Ground-state bootstrap of an anharmonic well in a magnetic field

A spinless particle of unit mass and charge moves in ℝ², with ħ = 1, in a uniform field B = 1 across the plane. H = ½(p − A)² + V, with A = ½B(−y, x) and
  V = 0.1x⁴ + 0.5y² + y⁴ − 0.5x − 0.1xy².
Bound the ground energy E₀ on both sides.

Bounds, including those on V and trial energies, are rounded outwards (lower ones down, upper ones up). Widths, growth factors and percentages come from the printed numbers.

Expanded,
  H = 0.5p_x² + 0.5p_y² − 0.5xp_y + 0.5yp_x + 0.1x⁴ + y⁴ − 0.1xy² + 0.125x² + 0.625y² − 0.5x.
Means are averaged over the symmetry y → −y with complex conjugation. The equations of motion are
  i[H, x] = p_x + 0.5y
  i[H, y] = p_y − 0.5x
  i[H, p_x] = 0.5p_y − 0.4x³ + 0.1y² − 0.25x + 0.5
  i[H, p_y] = −0.5p_x − 4y³ + 0.2xy − 1.25y
and stationarity gives
  O = y: ⟨p_y⟩ − 0.5⟨x⟩ = 0
  O = p_x: 0.5⟨p_y⟩ − 0.4⟨x³⟩ + 0.1⟨y²⟩ − 0.25⟨x⟩ + 0.5 = 0
  O = xy: ⟨xp_y⟩ + ⟨yp_x⟩ − 0.5⟨x²⟩ + 0.5⟨y²⟩ = 0
  O = xp_x: ⟨p_x²⟩ + 0.5⟨xp_y⟩ + 0.5⟨yp_x⟩ − 0.4⟨x⁴⟩ + 0.1⟨xy²⟩ − 0.25⟨x²⟩ + 0.5⟨x⟩ = 0
  O = yp_y: ⟨p_y²⟩ − 0.5⟨xp_y⟩ − 0.5⟨yp_x⟩ − 4⟨y⁴⟩ + 0.2⟨xy²⟩ − 1.25⟨y²⟩ = 0
No operator lowers the ground energy, so ⟨O†[H, O]⟩ ≥ 0:
  O = x − iy: −⟨xp_y⟩ + ⟨yp_x⟩ + 0.5⟨x²⟩ + 0.5⟨y²⟩ + 1 ≥ 0
  O = p_x + ip_y: −0.5⟨p_x²⟩ − 0.5⟨p_y²⟩ + 0.4⟨x³p_y⟩ − 4⟨y³p_x⟩ + 0.2⟨xyp_x⟩ − 0.1⟨y²p_y⟩ + 0.25⟨xp_y⟩ − 1.25⟨yp_x⟩ − 0.5⟨p_y⟩ + 0.6⟨x²⟩ + 6⟨y²⟩ − 0.1⟨x⟩ + 0.75 ≥ 0
  O = p_x − ip_y: 0.5⟨p_x²⟩ + 0.5⟨p_y²⟩ − 0.4⟨x³p_y⟩ + 4⟨y³p_x⟩ − 0.2⟨xyp_x⟩ + 0.1⟨y²p_y⟩ − 0.25⟨xp_y⟩ + 1.25⟨yp_x⟩ + 0.5⟨p_y⟩ + 0.6⟨x²⟩ + 6⟨y²⟩ − 0.1⟨x⟩ + 0.75 ≥ 0
  O = p_x − ix: −⟨p_x²⟩ + 0.5⟨xp_y⟩ − 0.5⟨yp_x⟩ − 0.4⟨x⁴⟩ + 0.1⟨xy²⟩ + 0.35⟨x²⟩ + 0.5⟨x⟩ + 0.625 ≥ 0
  O = p_y − iy: −⟨p_y²⟩ + 0.5⟨xp_y⟩ − 0.5⟨yp_x⟩ − 4⟨y⁴⟩ + 0.2⟨xy²⟩ + 4.75⟨y²⟩ − 0.1⟨x⟩ + 1.125 ≥ 0
Products of x and p are Weyl-ordered.

The lowest Landau level and V ≥ −0.404, which a sum of squares proves, give E₀ ≥ 0.096. With mixed moments, H equals 0.81 + v†Gv, where the positive pivots of G's Gaussian elimination show that it is a sum of squares:
  v = (p_y, ip_x, y², x², iy, x, 1), G = [0.5, −0.199, 0, 0, −0.768, −0.25, 0; −0.199, 0.5, −0.054, 0.14, 0.25, 0.307, −0.254; 0, −0.054, 1, 0, 0.007, −0.05, −0.283; 0, 0.14, 0, 0.1, −0.018, 0, −0.0968; −0.768, 0.25, 0.007, −0.018, 1.191, 0.357, 0.033; −0.25, 0.307, −0.05, 0, 0.357, 0.3186, −0.11; 0, −0.254, −0.283, −0.0968, 0.033, −0.11, 0.265], pivots ≈ 0.50, 0.42, 0.99, 0.053, 0.0040, 0.0018, 0.010
So E₀ ≥ 0.81.

By themselves, squares O†O with O above weight 2 add nothing, since their leading terms can't cancel. They count in the rows that impose both ⟨O†O⟩ ≥ 0 and ⟨O†[H, O]⟩ ≥ 0. The weights are 1 for x and y and 2 for each momentum. The table has the least and greatest ⟨H⟩ that the constraints allow, for all O up to a weight, from exactly checked semidefinite duals. The width between them is relative to E₀ − min V ≈ 1.40.

constraints | free moments | lower | upper | width | seconds
squares only | 16 | 0.82 | none | — | 0.02
both, weight 2 | 13 | 0.82 | 1.41 | 0.42 | 0.04
both, weight 3 | 27 | 0.9964 | 1.016 | 0.014 | 0.09
both, weight 4 | 43 | 0.999066 | 0.99936 | 2.1×10⁻⁴ | 0.4
both, weight 5 | 70 | 0.99908157 | 0.99908188 | 2.2×10⁻⁷ | 2

A trial state with 46 oscillator states a mode gives E₀ ≤ 0.99908161. With constraints left out at weight 3, each bound's distance from the opposite end of the best interval, [0.99908157, 0.99908161], grows by the factor in brackets:

restriction | lower | upper
momenta appear in no product | 0.9897 (×3.5) | 1.41 (×24)
no O above weight 2 mixes variables | 0.9956 (×1.3) | 1.018 (×1.1)
⟨O†[H, O]⟩ ≥ 0 only to weight 2, stationarity kept | 0.82 (×67) | 1.41 (×24)
⟨O†O⟩ only to weight 2 | 0.83 (×63) | 1.38 (×23)

With ⟨H⟩ at most the trial state's energy, the constraints bound other means, beside uncertified values.

mean of | certified at weight 3 | an optimum with squares only
L = xp_y − yp_x | [0.294, 0.306] | 0.24
x² + y² | [1.241, 1.261] | 1.28
x | [0.714, 0.728] | 0.65
x² − y² | [0.739, 0.758] | 0.65
(x² + y²)² | [2.833, 2.886] | 2.55

The trial states (x + iy)ᵐ exp(−(x² + y²)/4v) have energies
  m = 0: 0.25/v + 0.75v + 3.3v² ≤ 1.356 at v = 0.3
  m = 1: 0.5/v − 0.5 + 1.5v + 9.9v² ≤ 2.479 at v = 0.27
At B = 0, weight 3 and a trial state put the ground energy in [0.9126, 0.9160], so the diamagnetic shift is in [0.08308, 0.08649]. Keeping the zero-field state adds B²⟨x² + y²⟩/8 ≈ 0.1575, which is 82% above the shift's upper bound. In other fields, at weight 3:

B | E₀ | ⟨xp_y − yp_x⟩
0.5 | [0.934, 0.956] | [0.141, 0.160]
1.5 | [1.095, 1.111] | [0.456, 0.480]
2 | [1.226, 1.238] | [0.632, 0.655]